Ground-space overlaps and the gap of a qutrit chain with a matrix-product ground state

On an infinite chain with the states |0⟩, |1⟩, |2⟩, Ω has amplitudes ⋯A(s₁)A(s₂)⋯, where
A(0) = [[1,1], [1,2]]
A(1) = [[1,−2], [−1,−1]]
A(2) = [[1,2], [−2,−1]]
In H = Σhᵢ, each h projects 2 adjacent sites on the kernel of their density matrix in Ω. Bound the bulk gap Δ.

All bounds are rounded outwards (lower ones down, upper ones up). Percentages come from the printed bounds.

The entries of A(s₁)A(s₂) give the 2-site states that occur in Ω:
(1,1): 2|00⟩ − |02⟩ − |10⟩ + 3|11⟩ + 5|12⟩ + 3|20⟩ − |21⟩ − 3|22⟩
(1,2): 3|00⟩ − 3|01⟩ + |02⟩ − 3|10⟩ + 4|12⟩ + 5|20⟩ − 4|21⟩
(2,1): 3|00⟩ − |01⟩ − 3|02⟩ − 2|10⟩ + |12⟩ − 3|20⟩ − |21⟩
(2,2): 5|00⟩ − 4|01⟩ − 3|10⟩ + 3|11⟩ − |12⟩ − 4|20⟩ + 5|21⟩ − 3|22⟩
They span 4 of 9 dimensions. Products of length 2 span all 2×2 matrices and 3 sites have exactly 4 zero-energy states. So on any longer stretch those differ only by their end indices, and Ω is the infinite chain's only one.

Lower bounds. Let εₘ be the least nonzero level of m consecutive terms with open ends. Terms more than 1 apart commute, so their products are ≥ 0, and ‖h‖ ≤ 1. Squaring the block and adding its translates, as Knabe did, then gives Δ ≥ (mεₘ − 1)/(m − 1), which no length below makes positive. A semidefinite program also finds a γ for which H² − γH splits into positive m-term pieces and positive distant products, so Δ ≥ γ.
m | largest matrix | εₘ ≥ | unknowns in the program | γ | seconds
2 | 27 | 0.2392 | 15 | fails (≈ −0.14) | 0.02
3 | 81 | 0.1868 | 276 | 0.0786 | 0.1
4 | 243 | 0.1564 | 3003 | 0.0869 | 8
5 | 729 | 0.1360 | – | not run | 0.4

The transfer map E(X) = ΣA(s)XA(s)ᵀ is [[3,1,1,9], [−2,0,−1,2], [−2,−1,0,2], [6,5,5,6]] on X₁₁,X₁₂,X₂₁,X₂₂. From (x − 1)(x − 12)(x² + 4x − 13) = 0 its top eigenvalue is λ = 12, with left eigenvector L = [[58,51], [51,121]] and right R = diag(1, 1). The next in modulus is −6.12, so the correlation length is 1.49.

Inner products of n-site ground states are entries of Eⁿ:
E²: [[59,47,47,85], [8,9,8,−8], [8,8,9,−8], [34,31,31,110]]
E³: [[499,437,437,1229], [−58,−40,−41,58], [−58,−41,−40,58], [638,553,553,1090]]
E⁴: [[7123,6207,6207,13613], [336,273,272,−336], [336,272,273,−336], [6242,5535,5535,14494]]
They fix δ = ‖G_XY G_YZ − G_XYZ‖, where G projects on the zero-energy states of adjacent stretches X, Y, Z. Following Fannes, Nachtergaele and Werner, cover the chain by blocks XY of m terms, s = |X| = |Z| sites apart. Each is at least εₘ(1 − G), and those projectors add up to an operator with gap at least 1 − 2δ. Averaging over the s placements gives Δ ≥ (s/m)εₘ(1 − 2δ):
2+1+2 sites: δ ≤ 0.761, no bound
2+2+2 sites: δ ≤ 0.334, Δ ≥ (2/3)·0.1868·0.332 ≥ 0.0413
3+2+3 sites: δ ≤ 0.346, Δ ≥ (3/4)·0.1564·0.308 ≥ 0.0361
3+3+3 sites: δ ≤ 0.181, Δ ≥ (3/5)·0.1360·0.638 ≥ 0.0520
Nachtergaele's martingale method instead sorts an excitation by the leftmost site Z at which it leaves the ground space. If YZ has n sites and m terms, X is infinite and δ√n < 1, then Δ ≥ εₘ(1 − δ√n)²/m:
∞+2+1 sites: δ ≤ 0.323, δ√3 ≤ 0.56, Δ ≥ 0.2392·0.44²/2 ≥ 0.0231
∞+3+1 sites: δ ≤ 0.17, δ√4 ≤ 0.34, Δ ≥ 0.1868·0.66²/3 ≥ 0.0271
∞+4+1 sites: δ ≤ 0.0851, δ√5 ≤ 0.191, Δ ≥ 0.1564·0.809²/4 ≥ 0.0255
∞+5+1 sites: δ ≤ 0.0437, δ√6 ≤ 0.108, Δ ≥ 0.1360·0.892²/5 ≥ 0.0216

One site has density matrix [[1027,−676,−208], [−676,634,36], [−208,36,487]]/2148. A single mode Σₓe^(ikx)(Oₓ − ⟨O⟩)Ω is orthogonal to Ω, so Δ is at most its energy f/S, where f and S are the Fourier sums over all x of ⟨O₀†HOₓ⟩ and of the connected Cₓ = ⟨O₀†Oₓ⟩. Cₓ and S come from unrounded values:
O | ⟨O⟩ | C₀, C₁, C₂ | f | k | S | Δ ≤
|0⟩⟨0| | 0.478 | 0.250, 0.0434, 0.00562 | 0.2922 − 0.02937 cos k | 0 | 0.3516 | 0.748
|0⟩⟨1| | −169/537 | 0.196, 0.0305, 0.00815 | 0.2136 + 0.02730 cos k | 0 | 0.2741 | 0.879
|0⟩⟨2| | −52/537 | 0.217, 0.0176, 0.0345 | 0.1919 + 0.04553 cos k | π | 0.3094 | 0.474
|1⟩⟨0| | −169/537 | 0.379, 0.0305, 0.00815 | 0.602 + 0.0450 cos k | 0 | 0.457 | 1.42
|1⟩⟨1| | 0.295 | 0.208, −0.0246, 0.0127 | 0.315 − 0.0192 cos k | π | 0.309 | 1.09
|1⟩⟨2| | 3/179 | 0.226, −0.0401, 0.0290 | 0.3274 − 0.01589 cos k | π | 0.4219 | 0.814
|2⟩⟨0| | −52/537 | 0.469, 0.0176, 0.0345 | 0.320 + 0.0855 cos k | π | 0.561 | 0.419
|2⟩⟨1| | 3/179 | 0.295, −0.0401, 0.0290 | 0.2764 − 0.01290 cos k | π | 0.4903 | 0.591
|2⟩⟨2| | 0.227 | 0.175, 0.0111, 0.0177 | 0.159 − 0.00497 cos k | 0 | 0.228 | 0.676
Optimizing a plane wave of one tensor that replaces the A's on 1, 2, 3, 4, 5 sites (8, 24, 72, 216, 648 parameters, 2 s) gives Δ ≤ 0.0906, 0.0885, 0.0884, 0.0884, 0.0884 at k = π.

So 0.0869 ≤ Δ ≤ 0.0884, a width of 1.7% of the upper bound. Overlapping blocks reach 59% of the upper bound, and the martingale method 31%.